Cluster expansion of a lattice gas on the Cairo pentagonal lattice: how to share the energy among clusters

The infinite Cairo pentagonal lattice has sites (0,0), (4,4) of type A and (1,−3), (−3,−1), (3,1), (−1,3) of type B, repeated with periods (8,0) and (0,8), with metric R² = x² + y². Each site has an occupation n = 0 or 1, and H = Σ V nᵢnⱼ + Σ W nᵢnⱼnₖ + Σ Y nᵢnⱼnₖnₗ − Σ μ nᵢ, counting each pair once, with couplings labelled by symmetry class. W acts on every image of the right triangle (0,0), (3,1), (−1,3) (4/3 per site). Y acts on every image of the 4-site cluster (0,0), (3,1), (−1,3), (1,5) (4/3 per site).

class | R² | example | pairs per site
1 | 8 | (5,−1) to (3,1), B–B | 1/3
2 | 10 | (0,0) to (3,1), A–B | 4/3
3 | 20 | (3,1) to (−1,3), B–B | 4/3

Bound the ground-state energy per site, E₀, for (V₁, V₂, V₃, W, Y, μ) = (5, 2, 1, 3, −1, 18), (20, −4, 5, −1, −2, 5) and (3, 2, 1, 1, −1, 7).

With spatial averages θ = ⟨n⟩, P = ⟨nᵢnⱼ⟩, T = ⟨nᵢnⱼnₖ⟩ and U = ⟨nᵢnⱼnₖnₗ⟩, the energy per site is E = (1/3)V₁P₁ + (4/3)V₂P₂ + (4/3)V₃P₃ + (4/3)WT + (4/3)YU − (1/3)μθ_A − (2/3)μθ_B. If a cluster's energy ε averages to E over its symmetry images, then E₀ ≥ min ε. Equal shares divide each coefficient by the number of such terms in the cluster. Optimized shares, from a linear program, move weight between terms that are congruent under the lattice's symmetries. Consistent marginals also allow differences of congruent products that are not in H, which average to zero too. Every bound is checked exactly on all states. The clusters need not be nested, and a site's letter also stands for its value.

sites | cluster | terms in θ_A, θ_B, P₁, P₂, P₃, T, U | states up to symmetry
5 | a (0,0), b (3,1), c (−1,3), d (4,4), e (1,5) | 2, 3, 1, 4, 2, 2, 2 | 20
8 | a (4,−4), b (1,−3), c (5,−1), d (0,0), e (8,0), f (3,1), g (7,3), k (4,4) | 4, 4, 1, 8, 4, 4, 4 | 84
9 | a (−1,−5), b (1,−3), c (−3,−1), d (5,−1), e (0,0), f (−5,1), g (3,1), k (−1,3), l (1,5) | 1, 8, 4, 4, 8, 4, 4 | 140
12 | a (7,−5), b (4,−4), c (1,−3), d (9,−3), e (5,−1), f (0,0), g (8,0), k (3,1), l (−1,3), m (7,3), o (4,4), p (1,5) | 4, 8, 3, 12, 8, 8, 8 | 1104

The 5-site cluster can be checked by hand. The table below lists its states up to symmetry, with their sums of the terms in θ_A, θ_B, P₁, P₂, P₃, T, U, and their energies.
For (5, 2, 1, 3, −1, 18), equal shares for (θ_A, θ_B, P₁, P₂, P₃, T, U) are (−3, −4, 5/3, 2/3, 2/3, 2, −2/3), which gives ε₁ ≥ −11. Adding (4/9)(ac + de) − (4/9)(ab + bd), which averages to 0, gives ε₁′ ≥ −91/9.
For (20, −4, 5, −1, −2, 5), equal shares are (−5/6, −10/9, 20/3, −4/3, 10/3, −2/3, −4/3), which gives ε₂ ≥ −49/9. Adding −(5/9)(ac + de) + (5/9)(ab + bd), which averages to 0, gives ε₂′ ≥ −14/3.
For (3, 2, 1, 1, −1, 7), equal shares are (−7/6, −14/9, 1, 2/3, 2/3, 2/3, −2/3), which gives ε₃ ≥ −29/9. Adding (5/36)(ac + de) − (5/36)(ab + bd), which averages to 0, gives ε₃′ ≥ −37/12.

abcde | sums of its terms | 3ε₁ | 9ε₁′ | 18ε₂ | 18ε₂′ | 18ε₃ | 36ε₃′
00000 | 0, 0, 0, 0, 0, 0, 0 | 0 | 0 | 0 | 0 | 0 | 0
00001 | 0, 1, 0, 0, 0, 0, 0 | −12 | −36 | −20 | −20 | −28 | −56
00010 | 1, 0, 0, 0, 0, 0, 0 | −9 | −27 | −15 | −15 | −21 | −42
00011 | 1, 1, 0, 1, 0, 0, 0 | −19 | −53 | −59 | −69 | −37 | −69
00101 | 0, 2, 1, 0, 0, 0, 0 | −19 | −57 | 80 | 80 | −38 | −76
00110 | 1, 1, 0, 0, 0, 0, 0 | −21 | −63 | −35 | −35 | −49 | −98
00111 | 1, 2, 1, 1, 0, 0, 0 | −26 | −74 | 41 | 31 | −47 | −89
01000 | 0, 1, 0, 0, 0, 0, 0 | −12 | −36 | −20 | −20 | −28 | −56
01001 | 0, 2, 0, 0, 1, 0, 0 | −22 | −66 | 20 | 20 | −44 | −88
01010 | 1, 1, 0, 1, 0, 0, 0 | −19 | −61 | −59 | −49 | −37 | −79
01011 | 1, 2, 0, 2, 1, 1, 0 | −21 | −63 | −55 | −55 | −29 | −58
01101 | 0, 3, 1, 0, 2, 0, 0 | −27 | −81 | 180 | 180 | −42 | −84
01110 | 1, 2, 0, 1, 1, 0, 0 | −29 | −91 | −19 | −9 | −53 | −111
01111 | 1, 3, 1, 2, 2, 1, 1 | −28 | −84 | 81 | 81 | −39 | −78
10010 | 2, 0, 0, 0, 0, 0, 0 | −18 | −54 | −30 | −30 | −42 | −84
10011 | 2, 1, 0, 1, 0, 0, 0 | −28 | −80 | −74 | −84 | −58 | −111
10111 | 2, 2, 1, 2, 0, 0, 0 | −33 | −91 | 2 | −18 | −56 | −102
11010 | 2, 1, 0, 2, 0, 0, 0 | −26 | −86 | −98 | −78 | −46 | −102
11011 | 2, 2, 0, 3, 1, 1, 0 | −28 | −88 | −94 | −84 | −38 | −81
11111 | 2, 3, 1, 4, 2, 2, 2 | −29 | −87 | −18 | −18 | −36 | −72

For (5, 2, 1, 3, −1, 18), take vacancies only where 4x + 3y ≡ 0, 7, 17, 19, 21, 23, 33 mod 40 (30-site cell). Its moments (θ_A, θ_B, P₁, P₂, P₃, T, U) are (9/10, 7/10, 2/5, 3/5, 2/5, 3/10, 1/10), so E₀ ≤ −149/15. The table gives a lowest state of each cluster under equal shares, and its lower bounds. Gaps, in brackets, are relative to the ordering energy (a uniformly random configuration’s energy minus this one’s), −43/6 + 149/15 = 83/30. An entry “same” repeats the bound to its left.

sites | lowest state | equal | optimized | marginals
5 | 10111 | −11 (39%) | −91/9 (6.4%) | same
8 | 01110011 | −32/3 (27%) | −91/9 (6.4%) | −10 (2.4%)
9 | 101111101 | −25/2 (93%) | −91/9 (6.4%) | −209/21 (0.69%)
12 | 111101101111 | −109/9 (79%) | −10 (2.4%) | same

So −209/21 ≤ E₀ ≤ −149/15. On 5 sites equal shares pick 10111, which, averaged over the cluster's symmetries, gives ⟨ab⟩ = 0 but ⟨ac⟩ = 1, although these are congruent. On 8 sites optimized shares still allow 01110011 (2/3) and 10111101 (1/3), which give ⟨ae⟩ = 2/3 but ⟨ad⟩ = 1/3.

For (20, −4, 5, −1, −2, 5), take vacancies only where x ≡ 1 mod 4 (6-site cell). Its moments are (1, 1/2, 0, 1/2, 1/4, 1/4, 0), so E₀ ≤ −14/3. Gaps, in brackets, are relative to the ordering energy, −5/6 + 14/3 = 23/6. Consistent marginals gain nothing over optimized shares on these clusters.

sites | lowest state | equal | optimized
5 | 11010 | −49/9 (20%) | −14/3
8 | 11011011 | −6 (35%) | −14/3
9 | 011010110 | −20/3 (52%) | −14/3
12 | 011101100111 | −6 (35%) | −14/3

So E₀ = −14/3.

For (3, 2, 1, 1, −1, 7), take vacancies only at (1,−3), (5,−1), (−5,1), (−1,3), (4,4), with periods (8,8), (8,−8) (12-site cell). Its moments are (3/4, 1/2, 0, 1/4, 1/4, 0, 0), so E₀ ≤ −37/12. Gaps, in brackets, are relative to the ordering energy, −13/6 + 37/12 = 11/12. Consistent marginals gain nothing over optimized shares on these clusters.

sites | lowest state | equal | optimized
5 | 10011 | −29/9 (15%) | −37/12
8 | 01110011 | −10/3 (27%) | −37/12
9 | 100111001 | −14/3 (173%) | −37/12
12 | 111101101111 | −61/18 (33%) | −37/12

So E₀ = −37/12.

The linear programs for the two largest clusters took 0.06 s on 9 sites and 0.3 s on 12 sites.